Carrying a lower bound's operators from one molecule to another: one Cr–O σ bond and two lone pairs of CrO₄²⁻

CrO₄²⁻, tetrahedral at the metal. Bond lengths in Å: Cr–O2 1.65. We keep 6 electrons in 4 localized RHF/def2-SVP orbitals, and freeze the other 52. Filled in the mean field: 1 = σ(Cr–O2), 2 = p(O2), 3 = p′(O2). Empty: 4 = σ*(Cr–O2).

Let a_p and b_p remove an up and a down electron from orbital p, and E_pq = a_p†a_q + b_p†b_q. Then H = Σ h_pq E_pq + ½ Σ (pq|rs) (E_pq E_rs − δ_qr E_ps) is defined by these rounded integrals, with h_pq = h_qp and (pq|rs) = (qp|rs) = (rs|pq). Any others are set to zero. That can drop small repulsion integrals, apart from their mean field, which we add to h. With that and the rounding, this H is only a model of the active space. Energies are in millihartree.
h11 = −3287, h22 = −3019, h33 = −3019, h44 = −1891, h14 = 565, h24 = −33, h34 = −64
(11|11) = 709, (11|22) = 585, (11|33) = 585, (11|44) = 509, (22|22) = 658, (22|33) = 598, (22|44) = 399, (33|33) = 658, (33|44) = 401, (44|44) = 533
(12|12) = 45, (13|13) = 45, (14|14) = 141, (23|23) = 30, (24|24) = 12, (34|34) = 13
(11|14) = −87, (11|24) = 4, (11|34) = 8, (22|14) = −129, (22|24) = 9, (22|34) = 15, (33|14) = −129, (33|24) = 8, (33|34) = 18, (44|13) = −3, (44|14) = 61, (44|24) = −2, (44|34) = −3
(12|24) = −18, (13|34) = −19, (14|24) = −7, (14|34) = −13

E₀ is the lowest energy of this finite-basis H for 6 electrons with total spin 0. ⟨H⟩ is linear in the moments γ_pq = ⟨E_pq⟩ and Γ(pq|rs) = ⟨E_pq E_rs⟩ − δ_qr γ_ps, the spin-free one- and two-electron reduced density matrices (RDMs). As H is real, we can take the state to be real, with γ_pq = γ_qp and Γ(pq|rs) = Γ(rs|pq) = Γ(qp|sr). Minimizing ⟨H⟩ over all values of the moments that meet a chosen set of necessary conditions is a semidefinite program, and gives a lower bound (the variational 2-RDM method, or bootstrap).

Our operators are the excitations E_pq, the triplet excitations M_pq = √6 b_p†a_q, the singlet pairs S_pq = b_q a_p + b_p a_q, the triplet pairs T_pq = √6 a_q a_p, the hole pairs S† and T†, and c_p = √2 a_p and c†. The square roots only clear fractions. Averaging a state over all directions of its spin leaves γ and Γ unchanged, so we always do so, for trial states too. Then γ and Γ determine the averages of our operators' products. Normal ordering gives
⟨E_pq†E_rs⟩ = δ_pr γ_qs + Γ(qp|rs)
⟨M_pq†M_rs⟩ = 3δ_pr γ_qs − Γ(qp|rs) − 2Γ(qs|rp)

The N-representability conditions that we impose are:
- Sum rules, two for the number of electrons and one for the total spin: Σ γ_pp = 6, Σ_r Γ(pq|rr) = 5γ_pq and Σ_r Γ(pr|rq) = −γ_pq.
- Box bounds: 0 ≤ γ_pp ≤ 2, 0 ≤ Γ(pp|qq) ≤ 4, and any other γ is within ±1 and Γ within ±2.
- ⟨A†A⟩ ≥ 0 for each single operator A above.
- The square O†O has ⟨O†O⟩ ≥ 0 for every real combination O of the operators in a chosen basis, so that their moment matrix ⟨A†B⟩ is positive semidefinite. It has a block for each type of operator, and the constant 1 counts as type E. Complete blocks give the P (S, T), Q (S†, T†) and G (E, M) conditions. With only two holes, Q alone would already be exact.

This H is small enough to diagonalize, so we do that first. To make a trial state, we take the main kets of the exact lowest state, and optimize and round their amplitudes. This trial state, which we don't normalize, gives an upper bound. In its kets, pq creates the singlet pair a_p†b_q† + a_q†b_p†, and pp creates a_p†b_p†.
ψ = 200|11 22 33⟩ − 23|22 33 44⟩ + 5|14 22 33⟩ − 2|11 22 44⟩ − 2|13 22 44⟩ − |12 33 44⟩
Its energy is U ≈ −9809.857, and its correlation energy, counted from its first ket, is 16.9. The orbitals hold 1.97, 2.00, 2.00 and 0.03 electrons. By the gap we mean U minus the lower bound, and by a gain or loss a rise or fall of the lower bound. We also solve with complete blocks beforehand, and use that bound and E₀ to judge our progress and decide when to stop.

We start with an empty basis. The bound is then −11933.

At each step we look for single operators or small groups that would rule out the current minimizer, and shortlist them, mainly by cheap estimates that use ψ. We try each candidate by solving again, and keep the one that raises the bound most per operator. Those that we show or work through are picked afterwards: the winner, and a sample that favours large gains and violations. Choices are made before rounding, and ties or very near ties are broken arbitrarily. Gains, losses and computed bounds follow from the rounded gaps, so a very small gain or loss shows as zero. Moments, matrix entries, weights and other diagnostics are each rounded from unrounded values, so they can disagree in the last digits, or show as zero when small. Numbers are computed in floating point unless they are called proved. Proved bounds are rounded outwards, and the windows between them come from the printed numbers, as do percentages. By the minimizer we mean the optimal moments, taken near their analytic centre if they aren't unique.

The dual solution is a certificate: it writes ⟨H⟩ as the bound plus nonnegative terms, such as weighted squares. A term's slack is its value in ψ, so the slacks add up to the gap and show where the bound, or ψ, falls short. In a tight certificate, an operator's square can therefore have a large weight only if the operator nearly annihilates ψ. A certificate's split into squares isn't unique, so squares that we quote in different places can come from different splits. In tables, O combines the new operators, and perhaps some already in the basis, so that its square has a negative average at the minimizer.

Step 1. The gap is 2123. We try 22 candidates, and show 8.
Terms with most slack, taking at most one from each block: 324(2 + Γ(14|44)) has 646; 141(2 + Γ(14|14)) has 250.
The off-diagonal moments that lower the minimizer's energy most, relative to ψ, are Γ(14|22) = 2 (0.09 in ψ; coefficient −258 in ⟨H⟩, counting every term with this moment), Γ(14|33) = 2 (0.09 in ψ; coefficient −258 in ⟨H⟩) and Γ(14|14) = −2 (−0.23 in ψ; coefficient 141 in ⟨H⟩).
add | O | ⟨O†O⟩ | in ψ | gain
E14, E34, E44 | E14 − E34 + E44 | −12 | 0.1 | 897
E14, E44 | E14 + E44 | −4.0 | 0.07 | 782
M13, M34, M44 | M13 + M34 + M44 | −36 | 0.1 | 189
M14, M44 | M14 − M44 | −12 | <0.1 | 782
M31, M34, M44 | M31 + M34 + M44 | −36 | <0.1 | 276
S11, S14, S44 | S14 + S44 + 0.7 S11 | −17 | 1.5 | 1225
S11, S44 | S44 + 0.6 S11 | −3.4 | 0.93 | 258
S14†, S44† | S14† + 0.6 S44† | −3.4 | 1.3 | 479
We keep S11, S14 and S44. To see why S44 and S11 go together, note that S44|22 33 44⟩ = S11|11 22 33⟩. These kets have amplitudes −23 and 200 in ψ, so they cancel in S44 + 0.12 S11. Its square averages to 0.0015 in ψ, against 0.054 for S44 alone. The new certificate has S11 in the square of S44 + 0.69 S14 + 0.22 S11, with weight 158, and its cross terms with S11 supply all of the coefficient 141 of Γ(14|14) in ⟨H⟩.

Steps 2 to 16, showing only what we keep:
step | gap | add | O | ⟨O†O⟩ | in ψ | gain
2 | 898 | S22, S33 | S14 − 0.7 S22 − 0.7 S33 | −11 | 3.9 | 305
3 | 593 | S34 | S14 − S34 | −7.9 | 0.03 | 107
4 | 486 | S13 | S44 − 0.8 S13 | −5.0 | 1.3 | 52
5 | 434 | S12†, S24† | S12† − S24† | −5.0 | <0.01 | 88
6 | 346 | S44† | S12† − 0.6 S44† | −3.4 | 1.4 | 63
7 | 283.2 | E14, E34 | E14 − E34 | −4.0 | 0.03 | 39.8
8 | 243.4 | E24 | E14 − E24 | −3.9 | 0.03 | 27.8
9 | 215.6 | E11 | E34 − 0.4 E11 | −1.0 | 0.63 | 27.3
10 | 188.3 | 1 | E34 − 0.5 E11 + 0.9 | −1.0 | 0.02 | 29.0
11 | 159.3 | E41 | E14 + 0.3 E41 | −0.12 | 0.070 | 18.0
12 | 141.3 | E22 | E14 − 0.8 E22 + 0.6 E11 | −3.0 | 0.19 | 8.9
13 | 132.4 | S11†, S22†, S33† | S11† + 0.8 S22† + 0.6 S33† | −7.8 | 0.06 | 107.3
14 | 25.09 | S14† | S14† − 0.9 S33† | −0.92 | 0.001 | 17.75
15 | 7.34 | E33 | E24 − 0.7 E22 + 0.7 E33 | −0.50 | <0.001 | 4.60
16 | 2.738 | S13† | S11† + S13† | −4.5 | 0.04 | 2.170

With 23 operators added, the gap is 0.568. We stop here, and accept this gap against the 0.121 that complete blocks would leave. We try removing each operator in turn, and drop S13, which adds little. The gap is then 0.571.

The sum-of-squares certificate for the conditions that we chose, rounded to rational numbers and verified in exact arithmetic, proves E₀ ≥ −9810.428. These are some of its main squares:
weight | operator | slack
244 | S11† + 0.12 S44† + 0.09 S14† + 0.05 S22† + … | 0.003
205 | S14† − 0.06 S33† − 0.06 S22† + 0.03 S44† | 0.001
126 | S14 + 0.74 S44 + 0.06 S11 + … | 0.19
2.4 | S44 + 0.51 S34 + 0.14 S11 + 0.03 S22 + … | 0.04
Note that S11†|22 33 44⟩ = S44†|11 22 33⟩. These kets have amplitudes −23 and 200 in ψ, so they cancel in S11† + 0.12 S44†. Its square averages to 0.00010 in ψ, against 0.052 for S11† alone.
Note that S14†|14 22 33⟩ = −S44†|11 22 33⟩. These kets have amplitudes 5 and 200 in ψ, so they cancel in S14† + 0.025 S44†. Its square averages to 0 in ψ, against 0.0025 for S14† alone.
Since S14 takes an electron from the nearly empty σ*(Cr–O2), it nearly annihilates ψ, and its square averages to only 0.0029 there.

With the trial state, we have proved −9810.428 ≤ E₀ ≤ −9809.856, a window of 0.572, or 3.4% of ψ's correlation energy. Our earlier diagonalization gave E₀ ≈ −9809.978, so the lower bound is off by 0.450 and the upper by 0.122.

The next molecule: cis-diazene (H₂N₂, SMILES [H]/N=N\[H], with its heavy atoms numbered from the left), with its N3–H4 bond stretched from 1.04 to 2.50 Å. Bond lengths in Å: N2–N3 1.20. We keep 6 electrons in 4 localized RHF/6-31G* orbitals, and freeze the other 10. Filled in the mean field: 1 = σ(N3–H4), 2 = sp(N2), 3 = sp(N3). Empty: 4 = σ*(N2–N3–H4). We choose molecules whose active orbitals, when localized, have the same pattern of σ and π bonds, if any. We number each one's orbitals to match the last as well as we can, by their integrals and mean-field density, and carry each operator over by those numbers. H now has these integrals:
h11 = −1938, h22 = −2493, h33 = −2917, h44 = −2090, h12 = 246, h13 = −31, h14 = −504, h23 = 14, h24 = −15, h34 = −16
(11|11) = 409, (11|22) = 241, (11|33) = 386, (11|44) = 409, (22|22) = 704, (22|33) = 307, (22|44) = 342, (33|33) = 783, (33|44) = 471, (44|44) = 457
(12|12) = 19, (13|13) = 42, (14|14) = 177, (23|23) = 4, (24|24) = 65, (34|34) = 60
(11|13) = 16, (11|14) = −12, (11|23) = −6, (11|24) = −52, (11|34) = 18, (22|12) = −21, (22|13) = −8, (22|14) = 85, (22|23) = −3, (22|24) = 138, (22|34) = −11, (33|12) = −60, (33|13) = −13, (33|14) = 198, (33|23) = −2, (33|24) = −44, (33|34) = −4, (44|12) = −20, (44|13) = 6, (44|14) = 54, (44|23) = −6, (44|24) = −28, (44|34) = 11
(12|14) = −54, (13|14) = −5, (13|23) = −11, (13|24) = −7, (13|34) = 49, (14|24) = 10, (14|34) = −4, (23|34) = −14, (24|34) = −10

As before, we first diagonalize H, solve with complete blocks, and make a trial state:
ψ = 200|11 22 33⟩ − 91|22 33 44⟩ + 17|14 22 33⟩ + 14|12 33 44⟩ − 9|13 22 44⟩ + 8|11 24 33⟩ − 7|11 33 44⟩ − 6|11 22 44⟩ + 3|11 22 34⟩ − 3|11 23 44⟩
Its energy is U ≈ −9280.928, and its correlation energy, counted from its first ket, is 87. The orbitals hold 1.64, 1.99, 1.99 and 0.37 electrons, each rounded separately.

With the same 22 operators, the bound is −9631 and the gap is 350. This is what removing some of them would lose, for the last H and for this one:
operator | loss before | loss now
1 | 0.548 | 23
E14 | 68.2 | 133
E33 | 5.18 | 87
E41 | 0.249 | 8
S11 | 0.182 | 20
S33 | 0.148 | 0
S12† | 4.71 | 535
S13† | 2.381 | 125
S14† | 6.36 | 333
S44† | 5.52 | 53

Steps 1 and 2, showing only what we keep:
step | gap | add | O | ⟨O†O⟩ | in ψ | gain
1 | 350 | S23† | S23† + S33† | −10 | <0.1 | 229
2 | 121.0 | E31 | E24 − E31 | −3.9 | 0.02 | 81.6

Step 3. The gap is 39.4. We try 22 candidates, and show 9.
Off the diagonal, the energy is lowered most by Γ(13|42) = 1.99 (0.00 in ψ; coefficient −14 in ⟨H⟩), Γ(11|23) = 2 (0.01 in ψ; coefficient −12 in ⟨H⟩), γ12 = −0.070 (−0.062 in ψ; coefficient 492 in ⟨H⟩) and γ14 = 0.0745 (0.0712 in ψ; coefficient −1008 in ⟨H⟩).
add | O | ⟨O†O⟩ | in ψ | gain
E12 | E34 + 0.9 E12 | −3.3 | 0.30 | 28.3
E13 | E24 − 0.9 E13 | −3.3 | 0.31 | 28.7
E42 | E31 − 0.7 E42 | −2.0 | 0.81 | 28.7
M12, M24, M34 | M34 + 0.7 M12 − 0.5 M24 | −3.2 | 0.57 | 33.2
M21, M31 | M21 + M31 | −4.9 | 0.02 | 8.9
M21, M31, M43 | M21 + 0.9 M31 + 0.3 M43 | −5.2 | 0.45 | 31.9
S24 | S24 + S34 | −0.23 | 0.75 | 2.0
T14†, T23† | T14† + T23† | −8.0 | 0 | 28.0
T24†, T34† | T24† + T34† | −4.0 | 0 | 9.0
We keep E13, which moves an electron from sp(N3) to σ(N3–H4). The new certificate has E13 in the square of E33 − 0.97 E31 − 0.65 E24 + 0.22 E13 − 1.64 + …, with weight 48, and its cross terms with E13 supply all of the coefficient −14 of Γ(13|42) in ⟨H⟩.

Step 4. The gap is 10.68. We try 22 candidates, and show 8.
Terms with most slack: 4.5(2 − Γ(11|23)) has 9.0.
(a) The minimizer has Γ(12|31) = −1.51 (−0.01 in ψ; coefficient 0 in ⟨H⟩), γ11 = 1.64, Γ(12|21) = −1.62 and Γ(13|31) = −1.63. For O = E21 + E31,
⟨O†O⟩ = [γ11 + Γ(12|21)] + [γ11 + Γ(13|31)] + 2Γ(12|31) = 0.02 + 0.01 − 3.02 = −2.99, against 0.01 in ψ.
Adding E21 gains 9.58.
(b) The minimizer has Γ(11|23) = 2 (0.01 in ψ; coefficient −12 in ⟨H⟩). For A = M21 and B = M31,
⟨A†A⟩ = 3γ11 − 2Γ(11|22) − Γ(12|21) = 0.02
⟨A†B⟩ = −2Γ(11|23) − Γ(12|31) = −2.49, ⟨B†B⟩ = 3γ11 − 2Γ(11|33) − Γ(13|31) = 0.01
So O = A + B has ⟨O†O⟩ = −5.0, against 0.02 in ψ.
Adding M21 and M31 would constrain Γ(11|23), whose box-bound term has slack 9.0. They gain 8.92.
Gains from other candidates: E12 → 8.35; E23 → 9.37; M23 and M33 → 8.89; M24 and M34 → 8.41; S34† → 9.44; T12† and T13† → 8.98.
We keep E21, which moves an electron from σ(N3–H4) to sp(N2). Since E21 puts an electron into the nearly full sp(N2), it nearly annihilates ψ, and its square averages to only 0.021 there. The new certificate has E21 in the square of E21 + 0.59 E14 + 0.58 E33 − 0.51 E22 + …, with weight 96.

Steps 5 and 6, showing only what we keep:
step | gap | add | O | ⟨O†O⟩ | in ψ | gain
5 | 1.102 | S34† | S34† + 0.9 S22† | −0.077 | 0.0070 | 0.611
6 | 0.491 | E23 | E23 + E24 − 0.2 E13 − 0.2 E14 | −0.014 | 0.0051 | 0.352

With 6 operators added, the gap is 0.139. We stop here, and accept this gap against the 0.018 that complete blocks would leave. We try removing each operator in turn, and drop S11, S14, S22, S33, S34 and S44, which add little. The gap is then 0.139.

The sum-of-squares certificate for the conditions that we chose, rounded to rational numbers and verified in exact arithmetic, proves E₀ ≥ −9281.068. These are some of its main squares:
weight | operator | slack
304 | S22† + 0.28 S24† − 0.09 S12† + 0.05 S44† + … | 0.010
253 | S12† − 0.27 S13† − 0.15 S14† − 0.1 S33† + … | <0.0001
222 | S33† + 0.09 S14† + 0.07 S44† − 0.07 S13† + … | 0.001
104 | E24 + 0.35 E23 + 0.32 E34 + 0.83 + … | 0.101
Note that S22†|11 33 44⟩ = S44†|11 22 33⟩. These kets have amplitudes −7 and 200 in ψ, so they cancel in S22† + 0.035 S44†. Its square averages to 0 in ψ, against 0.0039 for S22† alone.

With the trial state, we have proved −9281.068 ≤ E₀ ≤ −9280.927, a window of 0.141, or 0.16% of ψ's correlation energy. Our earlier diagonalization gave E₀ ≈ −9280.945, so the lower bound is off by 0.123 and the upper by 0.018.

The next molecule: Disulfane (H₂S₂, SMILES SS, with its heavy atoms numbered from the left), with its S1–S2 bond stretched from 2.04 to 5.30 Å. We keep 6 electrons in 4 localized RHF/cc-pVDZ orbitals, and freeze the other 28. Filled in the mean field: 1 = σ(S1–S2), 2 = p(S1), 3 = p(S2). Empty: 4 = σ*(S1–S2). H now has these integrals:
h11 = −1548, h22 = −1558, h33 = −1558, h44 = −1574
(11|11) = 277, (11|22) = 255, (11|33) = 255, (11|44) = 284, (22|22) = 471, (22|33) = 98, (22|44) = 262, (33|33) = 471, (33|44) = 262, (44|44) = 293
(12|12) = 13, (13|13) = 13, (14|14) = 178, (24|24) = 13, (34|34) = 13
(22|14) = 157, (33|14) = −157
(12|24) = 13, (13|34) = −13

As before, we first diagonalize H, solve with complete blocks, and make a trial state:
ψ = 10|11 22 34⟩ + 10|13 22 44⟩
Its energy is U ≈ −5897.500. The orbitals hold 1.50, 2.00, 1.00 and 1.50 electrons.

With the same 22 operators, the bound is −5897.589 and the gap is 0.089. This is what removing some of them would lose, for the last H and for this one:
operator | loss before | loss now
1 | 0.137 | 0.000
E11 | 0.051 | 0.000
E13 | 28.14 | 0.000
E33 | 0.569 | 120.4
S22† | 175.9 | 104.0
S23† | 40.2 | 0.000
S33† | 131.0 | 56.5

We add nothing here, and accept this gap against the 0.089 that complete blocks would leave. We try removing each operator in turn, and drop 9 that add little. We keep these, with a gap of 0.089:
Block E: E14, E22, E33, E41
Block S†: all but S23†

The sum-of-squares certificate for the conditions that we chose, rounded to rational numbers and verified in exact arithmetic, proves E₀ ≥ −5897.590. These are some of its main squares:
weight | operator | slack
77 | E14 + 0.97 E22 − 0.97 E33 + 0.94 E41 | 0.075
19 | S14† + 0.34 S22† − 0.34 S33† | 0
13 | S13† − 0.97 S34† | 0.014
9.1 | S22† + 0.36 S11† + 0.36 S44† + 0.24 S33† | 0
Note that E33|11 22 34⟩ = 0.5 E22|11 22 34⟩. So this ket of ψ is annihilated by E33 − 0.5 E22. Its square averages to 0 in ψ, against 1.0 for E33 alone.

With the trial state, we have proved −5897.590 ≤ E₀ ≤ −5897.500, a window of 0.090. Our earlier diagonalization gave E₀ ≈ −5897.589, so the lower bound is off by 0.001 and the upper by 0.089.

Here is a summary, with the gap that each H has if we give it the final basis, or complete blocks:
molecule | gap at first | added | dropped | kept | gap then | with the final basis | with complete blocks
1 | 2123 | 23 | 1 | 22 | 0.571 | 128.0 | 0.121
2 | 350 | 6 | 6 | 22 | 0.139 | 746 | 0.018
3 | 0.089 | 0 | 9 | 13 | 0.089 | 0.089 | 0.089